Weighted clusters for the spin-1 bilinear-biquadratic model on a six-coordinated trigonal net, J = (1, 0.3), b = −0.5

Spins 1 sit on an infinite six-coordinated trigonal net. Its 3D cell has three sites (A1 to A3), and A1(1,0,0) is A1 shifted by (1,0,0) cells. Each cell's nine bonds form two symmetry classes:
class 1, J₁ = 1: A1–A1(1,0,0), A2–A2(0,1,0), A3–A3(0,0,1) (making chains)
class 2, J₂ = 0.3: A1–A2, A1–A2(−1,0,1), A1–A3(0,1,0), A1–A3(0,0,1), A2–A3, A2–A3(1,1,0) (making a connected net)
H = Σ J [Sᵢ·Sⱼ + b (Sᵢ·Sⱼ)²] counts each bond once, with b = −0.5 and ħ = 1. Bound the ground-state energy per site, e.

Bounds are rounded outwards (lower ones down, upper ones up). Unless stated otherwise, gaps and percentages come from the printed numbers.

Let c₁, c₂ be the means of ⟨S·S⟩ over each class and q₁, q₂ those of ⟨(S·S)²⟩ over each class. Then e = c₁ + 0.6 c₂ − 0.5 q₁ − 0.3 q₂. One bond has S·S = −2, −1, 1 at total spin 0, 1, 2, with levels −4, −1.5, 0.5 in class 1; −1.2, −0.45, 0.15 in class 2. Term by term, e ≥ −4 − 2 × 1.2 = −6.4000.

Any state bounds e from above. These repeat a unit along the given cell vectors, perhaps with commuting or disjoint gates on top, so that interval arithmetic can evaluate them on the infinite lattice.
optimized unit | repeated by | e ≤
six unentangled spins | (1,1,0) (1,0,−1) (0,1,−1) | −3.2 + 10⁻⁶
one 8-site and one 4-site cluster | (1,1,−2) (1,0,1) (0,1,1) | −3.4555
two 10-site and one 4-site cluster joined by four 3-site and six 2-site gates | (2,0,0) (1,1,−2) (0,2,0) | −3.5470

For Anderson's cluster bound, spread one cell's total couplings, 3 for c₁, 1.8 for c₂, −1.5 for q₁ and −0.9 for q₂, over the matching terms in a cluster, to make an operator W. Averaged over its symmetry copies, ⟨W⟩ = 3e in the ground state, so e ≥ λ/3 for its lowest eigenvalue λ. The weights can be tuned, and other terms added with weights that cancel over equivalent places, since neither changes that average. These are six of 49 clusters tried with tuned weights, each the best trade-off of bound and simplicity in its size range, except V, picked as a weaker contrast:
I, a class-2 bond with two of its ten neighbours: A1, A2, A3(0,1,0), A1(1,0,0)
II, A1 with four of its six neighbours: A1, A3(0,1,0), A3(0,0,1), A1(1,0,0), A1(−1,0,0)
III, A1 with its six neighbours: A1, A3(0,1,0), A3(0,0,1), A2, A2(−1,0,1), A1(1,0,0), A1(−1,0,0)
IV, a class-1 bond with six of its ten neighbours: A1, A1(1,0,0), A2, A2(0,0,1), A2(1,0,0), A2(−1,0,1), A1(−1,0,0), A1(2,0,0)
V, a class-1 bond with six of its ten neighbours: A1, A1(1,0,0), A2, A2(0,0,1), A3(0,0,1), A3(1,1,0), A3(0,1,0), A3(1,0,1)
VI, A1 with its six neighbours and two further sites: A1, A3(0,1,0), A3(0,0,1), A2, A2(−1,0,1), A1(1,0,0), A1(−1,0,0), A3, A3(0,1,1)

The table has certified lower bounds on e, with the number of free weights in brackets. The gap is from a row's best bound to the best trial state's energy, relative to 2.4803, that state's depth below the infinite-temperature energy −16/15.
cluster | sites | bonds by class | equal weights | tuned weights | added pair terms | added four-site terms | gap | seconds
I | 4 | 1+2 | −4.6559 | −4.6559 (2) | −4.6139 (4) | none free | 43% | <0.1
II | 5 | 2+2 | −3.9311 | none free | none free | none free | 15% | <0.1
III | 7 | 2+4 | −3.8491 | −3.8491 (2) | −3.8324 (6) | none free | 12% | 0.3
IV | 8 | 3+4 | −3.9906 | −3.9130 (4) | −3.9026 (8) | −3.9023 (14) | 14% | 0.8
V | 8 | 1+8 | −4.9658 | −4.5869 (6) | −4.5687 (12) | −4.5682 (15) | 41% | 2
VI | 9 | 4+6 | −4.2104 | −3.8344 (6) | −3.8161 (14) | not run | 11% | 4
On VI, tuned weights close 57% of the gap from −4.2104 and added pair terms 2.8%. The 7 sites of III beat the 8 of V by 0.7358.

Number the sites of III from 1 to 7. Each row's terms share its weight evenly.
for | terms | weight
c₁ | 1–6, 1–7 | 3
c₂ | 1–2, 1–3 | 0.9
c₂ | 1–4, 1–5 | 0.9
q₁ | 1–6, 1–7 | −1.5
q₂ | 1–2, 1–3 | −0.45
q₂ | 1–4, 1–5 | −0.45
For total Sᶻ = 3, 4, 5, 6, 7, W's lowest levels are −11.5471, −11.5471, −11.5471, −3.5568, 2.4000, and no other sector goes below the least of them. Interval Cholesky factorization proves W ≥ −11.5472, so e ≥ −3.8491.

That optimum still tells apart operators that the lattice makes equivalent. Added terms equalize the sets (a) and (b) in turn, each the best of up to four tried, using two of the four further free weights.
set | added terms | mean just before its turn | weight
(a) | S·S on 2–4, 3–5 | 0.999 | 0.34
(a) | S·S on 4–6, 5–7 | 0.923 | −0.34
(b) | S·S on 2–5, 3–4 | 0.967 | 0.34
(b) | S·S on 2–7, 3–6 | 0.908 | −0.34
The six earlier weights are now 3, 0.9, 0.9, −1.5, −0.45, −0.45. With this rounding, W ≥ −11.4991, so e ≥ −3.8331, a gain of 0.016. With unrounded weights, the two steps bring 91% and 9% of the gain. The table's −3.8324 comes from a separate certificate, with all six free weights tuned to seven decimals.

The best lower bound is the table's entry for VI with added pair terms, whose certificate isn't printed. So −3.8161 ≤ e ≤ −3.5470, which is 0.3470 to 0.6161 below the unentangled state's −3.2. Diagonalizing 12 sites with periods (1,1,−2) (1,0,1) (0,1,1) gives an uncertified −3.7624.
uncertified mean | optimum of cluster VI | best trial state | difference × coefficient in e
c₁ | −1.3880 | −1.2741 | 0.1139
c₂ | −0.8944 | −0.8370 | 0.0344
q₁ | 2.6144 | 2.4227 | 0.0959
q₂ | 1.9472 | 1.8646 | 0.0248
The last column adds up to 0.2690, which differs from cluster VI's gap of 0.2691 owing to rounding.

Retuning cluster III, without added terms, at other values of b gives these bounds, beside its uncertified means:
b | e ≥ | c₁ | c₂ | q₁ | q₂
−1.1 | −6.1771 | −1.38 | −0.82 | 2.76 | 1.92
−0.9 | −5.3962 | −1.39 | −0.84 | 2.74 | 1.93
−0.7 | −4.6197 | −1.39 | −0.86 | 2.71 | 1.94
−0.3 | −3.0868 | −1.40 | −0.92 | 2.62 | 1.95
−0.1 | −2.3363 | −1.40 | −0.94 | 2.54 | 1.96
0.3 | −0.8955 | −1.34 | −0.99 | 2.28 | 1.96
Used as a trial state at another b, the original ground state has energy e + (q₁ + 0.6 q₂)(b + 0.5), which can't be below that row's bound. Since e ≤ −3.5470, b = 0.3 gives q₁ + 0.6 q₂ ≥ (−0.8955 + 3.5470)/0.8 ≥ 3.314 and b = −1.1 gives q₁ + 0.6 q₂ ≤ (−6.1771 + 3.5470)/(−0.6) ≤ 4.384.